²⁸Si in the d5/2–s1/2–d3/2 shell model with a surface delta force

²⁸Si is modelled as six protons and six neutrons outside an inert ¹⁶O core, in the finite basis of the orbits 0d5/2, 1s1/2 and 0d3/2 at ε = 0, 0.9 and 5.1 MeV. They interact only through the surface delta force −4πA δ(Ω₁₂), with all radial integrals set to 1 and A = 0.7 MeV. Bound the ground-state energy E, the lowest of 93,710 levels.

After allowing for any numerical error, bounds are rounded outwards (lower ones down, upper ones up). Gaps come from the printed numbers, and each set of other percentages is rounded to sum to 100%, counting any unlisted rest.

Diagonal elements of the interaction V, in MeV:
d5/2–d5/2, J = 0…5: −2.10, −1.14, −0.48, −0.64, −0.20, −1.00
d5/2–s1/2, J = 2, 3: −0.56, −1.40 (T = 0) and −0.84, 0 (T = 1)
d5/2–d3/2, J = 1…4: −2.52, −1.00, −0.52, −1.00 (T = 0) and 0, −0.24, 0, −0.80 (T = 1)
s1/2–s1/2, J = 0, 1: −0.70, −0.70
s1/2–d3/2, J = 1, 2: −1.40, −0.84 (T = 0) and 0, −0.56 (T = 1)
d3/2–d3/2, J = 0…3: −1.40, −0.84, −0.28, −0.84
Between J = 0 pairs in d5/2, s1/2, d3/2, V ≈ [−2.10, −1.21, −1.71; −1.21, −0.70, −0.99; −1.71, −0.99, −1.40].

Average over all determinants of protons (d5/2)⁶, neutrons (d5/2)⁶. Pair counts times means of the unrounded V, isospin 0 then 1, are 21·(−0.900) + 45·(−0.420) for d5/2–d5/2. With Σε = 0, this centroid, which E can't exceed, is about −37.80.

H is the sum over 66 pairs of V + (ε₁ + ε₂)/11, whose lowest eigenvalues, with their (J, T), are at least −3.904 (0, 1), −3.879 (1, 0), −2.285 (3, 0) and −2.127 (2, 1). So E ≥ 66·(−3.904) ≥ −257.67. By Yang's bound one pair state holds at most 12·14/(2·24) = 7/2 pairs, so filling the multiplets gives E ≥ (21/2)·(−3.904) + (21/2)·(−3.879) + (49/2)·(−2.285) + (41/2)·(−2.127) ≥ −181.31.

Minimizing ⟨H⟩ over two-body density matrices that obey necessary conditions gives a lower bound. Coupled to good angular momentum, the matrix has 63 entries. D, Q and G require ⟨O†O⟩ ≥ 0 for O = aa, a†a† and a†a, and T1 and T2 require ⟨O†O + OO†⟩ ≥ 0 for a†a†a† and a†a†a, in blocks labelled by the rank and isospin of O. Where a row's optimum clearly violates a block not yet imposed, one is named.
conditions | blocks, largest size | E ≥ | gap | violated eigenvalue | time
D | 10, 5 | −257.61 | 2526% | G(1, 0): −5.7 | 30 ms
DQ | 20, 5 | −255.01 | 2495% | G(1, 0): −5.0 | 40 ms
DG | 22, 8 | −50.90 | 57% | Q(3, 0): −0.15 | 70 ms
DQG | 32, 8 | −50.54 | 52% | T2(3/2, 1/2): −0.15 | 90 ms
+T1 | 45, 22 | −50.00 | 46% | T2(5/2, 1/2): −0.093 | 0.2 s
+T2 | 60, 66 | −47.70 | 18% | – | 0.9 s
From above, Hartree–Fock (0.1 s) gives −42.12 and diagonalization (93,710 states, 8 s) gives −46.17. So −47.70 ≤ E ≤ −46.17 MeV, with the lower bound from the +T2 row, whose own certificate isn't printed. Gaps to that upper bound are shares of 8.37 MeV, the trial state's gain below the centroid.

In the trial state, the DQG certificate's squares make up its gap of 4.37 MeV (G 90%, D 5%, Q 5%). Of its 12 G blocks, these matter most. Listed, from unrounded values, are the lowest eigenvalue at the DQ optimum, the MeV lost if the block is dropped, its squares' value in the trial state, and the main transitions in its leading square.
block | eigenvalue | loss | value | transitions
(1, 0) | −5.00 | 7.7 | 0.21 | 46% d3/2→d3/2, 29% d3/2→d5/2, 16% d5/2→d5/2
(0, 1) | −1.60 | 7.4 | 0.02 | 52% d5/2→d5/2, 37% d3/2→d3/2, 11% s1/2→s1/2
(1, 1) | −1.33 | 5.6 | 0.70 | 52% d3/2→d5/2, 22% d5/2→d5/2, 11% s1/2→s1/2
(2, 1) | −1.60 | 5.3 | 0.73 | 32% d3/2→s1/2, 26% d3/2→d5/2, 23% s1/2→d5/2
(3, 0) | −5.00 | 2.9 | 0.66 | 29% d3/2→d5/2, 23% d5/2→s1/2, 19% s1/2→d5/2
(2, 0) | −5.00 | 1.8 | 0.52 | 51% d3/2→d5/2, 22% d3/2→s1/2, 12% s1/2→d3/2
(3, 1) | −1.33 | 1.6 | 0.94 | 29% s1/2→d5/2, 23% d5/2→d5/2, 23% d5/2→s1/2
(4, 0) | −1.07 | 0.27 | 0.16 | 83% d3/2→d5/2, 17% d5/2→d3/2

The orbits' occupations (uncertified), and the number of pairs in the fullest J = 0 isotriplet, with I the total spin:
optimum | d5/2 | s1/2 | d3/2 | pairs | ⟨I²⟩
DQ | 6.00 | 2.00 | 4.00 | 30.60 | −619.2
DQG | 7.91 | 2.55 | 1.54 | 3.63 | 0.0
+T1 | 8.13 | 2.38 | 1.50 | 3.67 | 0.1
+T2 | 8.64 | 2.40 | 0.95 | 2.95 | 1.4
Hartree–Fock | 9.04 | 2.36 | 0.60 | 2.08 | 15.6
diagonalization | 8.85 | 2.29 | 0.85 | 3.05 | 0

With ⟨H⟩ ≤ −46.17 added, the last rung proves that the lowest state has, on average, 7.24 to 10.18 nucleons in d5/2, 1.13 to 3.44 in s1/2 and 0.19 to 2.11 in d3/2. So d5/2 holds at least 1.82 fewer than the 12 of simple filling.